Closed-walk bounds for the Γ-matrix Kitaev model on a modulated hyperkagome lattice, K = (1, 3, 2)

Spins 3/2, each with five anticommuting Hermitian matrices Γ that square to 1, sit on an infinite hyperkagome lattice with a periodic pattern of couplings. Its 3D cell has six sites (A1 to A3, B1 to B3), and B1(0,0,1) is B1 shifted by (0,0,1) cells. Each cell's twelve bonds form three symmetry classes:
class 1, K₁ = 1: A1–A2, A1–A3, A2–A3 (making triangles)
class 2, K₂ = 3: A1–B1(0,0,1), A1–B3, A2–B1, A2–B2, A3–B2(0,−1,0), A3–B3(1,0,0) (making chains)
class 3, K₃ = 2: B1–B2, B1–B3(0,0,−1), B2–B3(1,1,0) (making chains)
A site uses a different Γ for each of its bonds in H = Σ K ΓᵢΓⱼ. Bound the ground-state energy per site, e, without assuming a flux sector.

Bounds are rounded outwards (lower ones down, upper ones up). Gaps come from the printed bounds.

Kitaev's mapping turns H into free Majorana fermions with conserved bond signs uᵢⱼ = −uⱼᵢ = ±1. For the best signs, e = −⟨|ε|⟩/2, averaged over the eigenvalues ε of Mᵢⱼ = iKuᵢⱼ. Row sums show |ε| ≤ 10. The moments μₙ = ⟨εⁿ⟩ count closed walks, and odd loops cancel against their reverses. Let w₁, w₂ be the mean product of iu around these loops, from −1 (π flux) to 1:
w₁: A1–A2–B2–A3(0,1,0)–A1(0,1,0)–B3(0,1,0)–B2(−1,0,0)–A2(−1,0,0)–A3(−1,0,0)–B3, three decagons a cell
w₂: A1–A2–B2–B3(1,1,0)–B1(1,1,1)–A2(1,1,1)–A1(1,1,1)–B3(1,1,1)–B2(0,0,1)–B1(0,0,1), three decagons a cell
With ΣK² = 20 at A1 and 26 at B1,
  μ₂ = 23
  μ₄ = 897
  μ₆ = 40069
  μ₈ = 1904801
  μ₁₀ = 93885273 + 14580w₁ + 12960w₂
  μ₁₂ = 4739745783 + 2851848w₁ + 2830464w₂ + 8239644v
where −1 ≤ v ≤ 1 averages the 270 further loops a cell that 12 steps can trace.

Cauchy–Schwarz gives e ≥ −√μ₂/2 ≥ −2.3980. An even polynomial that touches t = |ε| from above at 3 and 7 uses more:
  53361 + 9223t² − 137t⁴ + t⁶ − 42000t = (t − 3)²(t − 7)²(121 + 20t + t²) ≥ 0.
Averaging gives 42000⟨|ε|⟩ ≤ 182670 for any flux. So e ≥ −6089/2800 > −2.1747.

For a trial sector, take u = 1 along each bond as listed, but −1 on A1–A3, B1–B2 and A2(0,0,1)–B2(0,0,1), repeated by (1,1,0), (1,0,1) and (0,1,1). Then w₁ = 0 and w₂ = −1, and this sector has μ₄ = 897 and μ₆ = 40069. Hölder's inequality gives e ≤ −√(μ₂³/μ₄)/2 ≤ −1.8414, and polynomials under |ε| of degree 8, 12 and 32 give −1.9949, −2.0395 and −2.0894. An uncertified band sum is −2.0992.

Any even polynomial above |ε| on [0, 10] bounds e from below once every loop is given its worst flux. A linear program picks one of each degree, and Sturm's theorem checks it. The last two columns describe the uncertified optimum, and like the gap they use the loop relations.
degree | loop types | e ≥ | with loop relations | relative gap to −2.0894 | touches at t | w₁, w₂
2 | 0 | −2.3980 | −2.3980 | 15% | 4.8 | –
4 | 0 | −2.3018 | −2.3018 | 10% | 4.3, 10.0 | –
6 | 0 | −2.1704 | −2.1704 | 3.9% | 2.6, 6.8 | –
8 | 0 | −2.1582 | −2.1582 | 3.3% | 2.4, 6.6, 10.0 | –
10 | 2 | −2.1292 | −2.1292 | 1.9% | 1.8, 5.2, 7.2 | 1, 1
12 | 52 | −2.1273 | −2.1262 | 1.8% | 1.8, 5.1, 7.1, 10.0 | 0, 1
14 | 274 | −2.1233 | −2.1198 | 1.5% | 1.6, 4.4, 6.4, 7.4 | 0, 0.62
The 1624 loop relations at degree 14 are among the linear inequalities that follow when two loops' signs fix that of a third.

The best lower bound is the table's entry for degree 14 with loop relations, from a separate polynomial that isn't printed. So −2.1198 ≤ e ≤ −2.0894. The 0.0304 between the bounds is too wide for this energy argument to fix the sign of w₁ or w₂.